Lattice gas on the Shastry–Sutherland lattice, with V₁, V₂ and W

The infinite Shastry–Sutherland lattice has sites (1,−2), (−2,−1), (2,1), (−1,2), repeated with periods (6,0) and (0,6), with metric R² = x² + y². Each site has an occupation n = 0 or 1, and H = Σ V nᵢnⱼ + Σ W nᵢnⱼnₖ, counting each pair once, with couplings labelled by symmetry class. W acts on every image of the triangle (4,−1), (2,1), (−1,2) (2 per site).

class | R² | example | pairs per site
1 | 8 | (4,−1) to (2,1) | 1/2
2 | 10 | (2,1) to (−1,2) | 2

Bound the least energy per site E₀ at each density θ from 0 to 1, for (V₁, V₂, W) = (6, 2, 1), (12, 9, 1), (8, 3, −1), (−3, 1, 1), (3, −3, 1), (6, 5, −1), (20, 17, −9), (5, 5, −2), (4, 2, −1) and (−3, 2, −1).

With spatial averages θ = ⟨n⟩, P = ⟨nᵢnⱼ⟩ and T = ⟨nᵢnⱼnₖ⟩, the energy per site is E = (1/2)V₁P₁ + 2V₂P₂ + 2WT. An inequality that holds in every state of a small cluster can be averaged over all the cluster's symmetry images. That makes it a linear constraint on these moments in any configuration, periodic or not. Below, a, b, c, … are the values on a cluster's sites, in order, and brackets give the classes of their pairs. Coexisting domains of two structures attain the chord between their points (θ, E). Kanamori's method proves a chord to be E₀ by writing E minus the chord as a sum of nonnegative terms.

For (6, 2, 1), E = 3P₁ + 4P₂ + 2T. A search of periodic cells suggests these structures, with moments (θ, P₁, P₂, T):
I: the empty lattice; (0, 0, 0, 0); E = 0
II: particles only where y ≡ 1, 5 mod 9 (12-site cell); (1/3, 0, 0, 0); E = 0
III: particles only where y ≡ 1 mod 3 (4-site cell); (1/2, 0, 1/4, 0); E = 1
IV: vacancies only where y ≡ 1, 5 mod 9 (12-site cell); (2/3, 1/3, 1/3, 1/6); E = 8/3
V: vacancies only where x − y ≡ 1 mod 3 (4-site cell); (3/4, 1/2, 1/2, 1/4); E = 4
VI: the full lattice; (1, 1, 1, 1); E = 9

Chord I–II is exact, as E = 3P₁ + 4P₂ + 2T ≥ 0.
On the triangle a (2,1), b (−1,2), c (1,4) [bc in class 1; ab, ac in 2], the integer N = a+b+c has ⟨N⟩ = 3θ and ⟨N²⟩ = 3θ + 2P₁ + 4P₂, so (N−1)(N−2) ≥ 0 gives L₁ = 1 − 3θ + P₁ + 2P₂ ≥ 0.
Chord II–III is exact, as E − (6θ − 2) = 2L₁ + P₁ + 2T ≥ 0.
On (4,−1), (2,1) [in class 1], L₂ = ⟨(1−a)(1−b)⟩ = 1 − 2θ + P₁ ≥ 0.
On the 4-site cluster a (4,−1), b (2,1), c (−1,2), d (1,4) [ab, cd in class 1; abc, abd in T], L₃ = ⟨abcd + a(1−b)(1−c)(1−d) + (1−a)(1−c)(1−d)⟩ = 1 − 2θ + 2T ≥ 0.
Chord III–IV is exact, as E − (10θ − 4) = 2L₁ + L₂ + L₃ ≥ 0.
On (2,1), (−1,2) [in class 2], L₄ = ⟨(1−a)(1−b)⟩ = 1 − 2θ + P₂ ≥ 0.
Chord IV–V is exact, as E − (16θ − 8) = 3L₂ + L₃ + 4L₄ ≥ 0.
On (4,−1), (2,1), (−1,2) [ab in 1; bc in 2; abc in T], L₅ = ⟨b(1−a)(1−c)⟩ = θ − P₁ − P₂ + T ≥ 0.
Chord V–VI is exact, as E − (20θ − 11) = 5L₂ + 6L₄ + 2L₅ ≥ 0.

So at chemical potential μ the ground state has θ = 1/3 for 0 < μ < 6, θ = 1/2 for 6 < μ < 10, θ = 2/3 for 10 < μ < 16 and θ = 3/4 for 16 < μ < 20. A linear program at fixed θ also bounds E₀, starting from the range that the one-site moment leaves each term alone (Fréchet's inequalities). The table gives its bound at the θ of II, III, IV and V as larger clusters are admitted, and the worst gap there, relative to the 28/27 by which IV beats a random arrangement with the same θ, which has E = 100/27.

θ | 1/3 | 1/2 | 2/3 | 3/4 | gap
each term alone (Fréchet) | 0 | 0 | 7/3 | 4 | 96%
plus L on ≤ 3 sites | 0 | 1 | 7/3 | 4 | 32%
plus L on ≤ 4 sites | 0 | 1 | 8/3 | 4 | 0

For (12, 9, 1), E = 6P₁ + 18P₂ + 2T. The candidates are:
I: θ = 0, E = 0
II: θ = 1/3, E = 0
VII: particles only where x ≡ 1 mod 2 (4-site cell); (1/2, 1/2, 0, 0); E = 3
IV: θ = 2/3, E = 25/3
V: θ = 3/4, E = 25/2
VI: θ = 1, E = 26

Chord I–II is exact, as E = 6P₁ + 18P₂ + 2T ≥ 0.
Chord II–VII is exact, as E − (18θ − 6) = 6L₁ + 6P₂ + 2T ≥ 0.
Chord VII–IV is exact, as E − (32θ − 13) = 6L₁ + L₃ + 6L₄ ≥ 0.
Chord IV–V is exact, as E − (50θ − 25) = 6L₂ + L₃ + 18L₄ ≥ 0.
Chord V–VI is exact, as E − (54θ − 28) = 8L₂ + 20L₄ + 2L₅ ≥ 0.
So θ = 1/3 for 0 < μ < 18, θ = 1/2 for 18 < μ < 32, θ = 2/3 for 32 < μ < 50 and θ = 3/4 for 50 < μ < 54. At θ = 1/2 the linear program's bound, with Fréchet's inequalities always kept, drops from 3 to 0 without L₁. No other single L matters there.

For (8, 3, −1), E = 4P₁ + 6P₂ − 2T. The candidates are:
I: θ = 0, E = 0
II: θ = 1/3, E = 0
IV: θ = 2/3, E = 3
VI: θ = 1, E = 8

On (4,−1), (2,1), (−1,2) [bc in class 2; abc in T], L₆ = ⟨bc(1−a)⟩ = P₂ − T ≥ 0.
Chord I–II is exact, as E = 2L₆ + 4P₁ + 4P₂ ≥ 0.
On a (4,−1), b (2,1), c (−1,2), d (1,4) [ab, cd in 1; bc, bd in 2; abc, abd in T], L₇ = ⟨a(1−c)(1−d) + bcd(1−a) + (1−a)(1−b)(1−c)(1−d)⟩ = 1 − 3θ + 2P₁ + 2P₂ − 2T ≥ 0.
Chord II–IV is exact, as E − (9θ − 3) = 2L₁ + L₇ ≥ 0.
Chord IV–VI is exact, as E − (15θ − 7) = 2L₂ + 4L₄ + L₇ ≥ 0.
So θ = 1/3 for 0 < μ < 9 and θ = 2/3 for 9 < μ < 15.

For (−3, 1, 1), E = −(3/2)P₁ + 2P₂ + 2T. The candidates are:
I: θ = 0, E = 0
VII: θ = 1/2, E = −3/4
V: θ = 3/4, E = 3/4
VI: θ = 1, E = 5/2

Chord I–VII is exact, as E + (3/2)θ = (3/2)L₅ + (7/2)P₂ + (1/2)T ≥ 0.
Chord VII–V is exact, as E − (6θ − 15/4) = (1/4)L₃ + (7/2)L₄ + (3/2)L₅ ≥ 0.
Chord V–VI is exact, as E − (7θ − 9/2) = (1/2)L₂ + 4L₄ + 2L₅ ≥ 0.
So θ = 1/2 for −3/2 < μ < 6 and θ = 3/4 for 6 < μ < 7.

For (3, −3, 1), E = (3/2)P₁ − 6P₂ + 2T. The candidates are:
I: θ = 0, E = 0
VIII: vacancies only where y ≡ 1, 2 mod 9 (12-site cell); (2/3, 1/3, 1/2, 1/6); E = −13/6
VI: θ = 1, E = −5/2

On the sites of L₁, (b+c−a)(b+c−a−1) ≥ 0 gives L₈ = θ + P₁ − 2P₂ ≥ 0.
On the sites of L₇, L₉ = ⟨acd + b(1−a)(1−c)(1−d) + cd(1−a)(1−b)⟩ = θ − 2P₂ + 2T ≥ 0.
Chord I–VIII is exact, as E + (13/4)θ = (1/2)L₅ + 2L₈ + (3/4)L₉ ≥ 0.
Chord VIII–VI is exact, as E − (−θ − 3/2) = (3/2)L₂ + 2L₅ + 2L₈ ≥ 0.
So θ = 2/3 for −13/4 < μ < −1. At θ = 2/3 the linear program's bound drops from −13/6 to −7/3 without L₅ and −17/6 without L₈. No other single L matters there.

For (6, 5, −1), E = 3P₁ + 10P₂ − 2T. The candidates are:
I: θ = 0, E = 0
II: θ = 1/3, E = 0
VII: θ = 1/2, E = 3/2
IV: θ = 2/3, E = 4
VI: θ = 1, E = 11

Chord I–II is exact, as E = 2L₆ + 3P₁ + 8P₂ ≥ 0.
Chord II–VII is exact, as E − (9θ − 3) = 3L₁ + 2L₆ + 2P₂ ≥ 0.
On a (1,−2), b (−2,−1), c (2,1), d (−1,2), e (1,4), add these lines, whose means follow the arrows:
  −b − 2(a + c + e) − 3d → −10θ
  2de → 2P₁
  2(bd + ce) + ab + ac + cd → 7P₂
  ad − bc → 0, in a further class 3, with R² = 20
  −2bde → −2T
Over 2⁵ states the least sum is −4, so L₁₀ = 4 − 10θ + 2P₁ + 7P₂ − 2T ≥ 0.
Chord VII–IV is exact, as E − (15θ − 6) = L₁ + L₄ + L₁₀ ≥ 0.
Chord IV–VI is exact, as E − (21θ − 10) = L₂ + 8L₄ + L₇ ≥ 0.
So θ = 1/3 for 0 < μ < 9, θ = 1/2 for 9 < μ < 15 and θ = 2/3 for 15 < μ < 21. At θ = 1/2 the linear program's bound drops from 3/2 to 29/20 without L₁. No other single L matters there.

For (20, 17, −9), E = 10P₁ + 34P₂ − 18T. The candidates are:
I: θ = 0, E = 0
II: θ = 1/3, E = 0
IX: particles only where y ≡ 1, 5, 8, 10 mod 12 (8-site cell); (1/2, 1/4, 1/8, 1/8); E = 9/2
X: vacancies only where x − y ≡ 0, 1, 8 mod 9 (12-site cell); (2/3, 1/2, 1/3, 1/3); E = 31/3
VI: θ = 1, E = 26

Chord I–II is exact, as E = 18L₆ + 10P₁ + 16P₂ ≥ 0.
Chord II–IX is exact, as E − (27θ − 9) = 8L₁ + 16L₆ + L₇ ≥ 0.
On a (1,−2), b (−2,−1), c (−4,1), d (2,1), e (−1,2), f (1,4), add:
  −(a + b + c + f) − 2(d + e) → −8θ
  bc + ef → 2P₁
  ab + ad + be + ce + de + df → 6P₂
  −(abc + bef) → −2T
Over 2⁶ states the least sum is −3, so L₁₁ = 3 − 8θ + 2P₁ + 6P₂ − 2T ≥ 0.
Chord IX–X is exact, as E − (35θ − 13) = 8L₆ + L₇ + 4L₁₁ ≥ 0.
Chord X–VI is exact, as E − (47θ − 21) = 16L₄ + 8L₆ + 5L₇ ≥ 0.
So θ = 1/3 for 0 < μ < 27, θ = 1/2 for 27 < μ < 35 and θ = 2/3 for 35 < μ < 47. At θ = 1/2 the linear program's bound drops from 9/2 to 5/2 without L₆ and 4 without L₇. No other single L matters there.

For (5, 5, −2), E = (5/2)P₁ + 10P₂ − 4T. The candidates are:
I: θ = 0, E = 0
II: θ = 1/3, E = 0
VII: θ = 1/2, E = 5/4
X: θ = 2/3, E = 13/4
VI: θ = 1, E = 17/2

Chord I–II is exact, as E = 4L₆ + (5/2)P₁ + 6P₂ ≥ 0.
Chord II–VII is exact, as E − ((15/2)θ − 5/2) = (5/2)L₁ + 4L₆ + P₂ ≥ 0.
Chord VII–X is exact, as E − (12θ − 19/4) = L₄ + (3/2)L₆ + (5/4)L₁₁ ≥ 0.
Chord X–VI is exact, as E − ((63/4)θ − 29/4) = 6L₄ + (3/2)L₆ + (5/4)L₇ ≥ 0.
So θ = 1/3 for 0 < μ < 15/2, θ = 1/2 for 15/2 < μ < 12 and θ = 2/3 for 12 < μ < 63/4. At θ = 1/2 the linear program's bound drops from 5/4 to 1 without L₆. No other single L matters there.

For (4, 2, −1), E = 2P₁ + 4P₂ − 2T. The candidates are:
I: θ = 0, E = 0
II: θ = 1/3, E = 0
IX: θ = 1/2, E = 3/4
IV: θ = 2/3, E = 5/3
VI: θ = 1, E = 4

Chord I–II is exact, as E = 2L₆ + 2P₁ + 2P₂ ≥ 0.
Chord II–IX is exact, as E − ((9/2)θ − 3/2) = L₁ + L₆ + (1/2)L₇ ≥ 0.
Chord IX–IV is exact, as E − ((11/2)θ − 2) = (1/2)L₇ + (1/2)L₁₁ ≥ 0.
Chord IV–VI is exact, as E − (7θ − 3) = 2L₄ + L₇ ≥ 0.
So θ = 1/3 for 0 < μ < 9/2, θ = 1/2 for 9/2 < μ < 11/2 and θ = 2/3 for 11/2 < μ < 7.

For (−3, 2, −1), E = −(3/2)P₁ + 4P₂ − 2T. The candidates are:
I: θ = 0, E = 0
VII: θ = 1/2, E = −3/4
VI: θ = 1, E = 1/2

Chord I–VII is exact, as E + (3/2)θ = (3/2)L₅ + (7/2)L₆ + 2P₂ ≥ 0.
Chord VII–VI is exact, as E − ((5/2)θ − 2) = 2L₄ + (3/2)L₅ + (7/2)L₆ ≥ 0.
So θ = 1/2 for −3/2 < μ < 5/2. At θ = 1/2 the linear program's bound drops from −3/4 to −1 without L₆. No other single L matters there.

The searches whose results were kept took 0.6 s.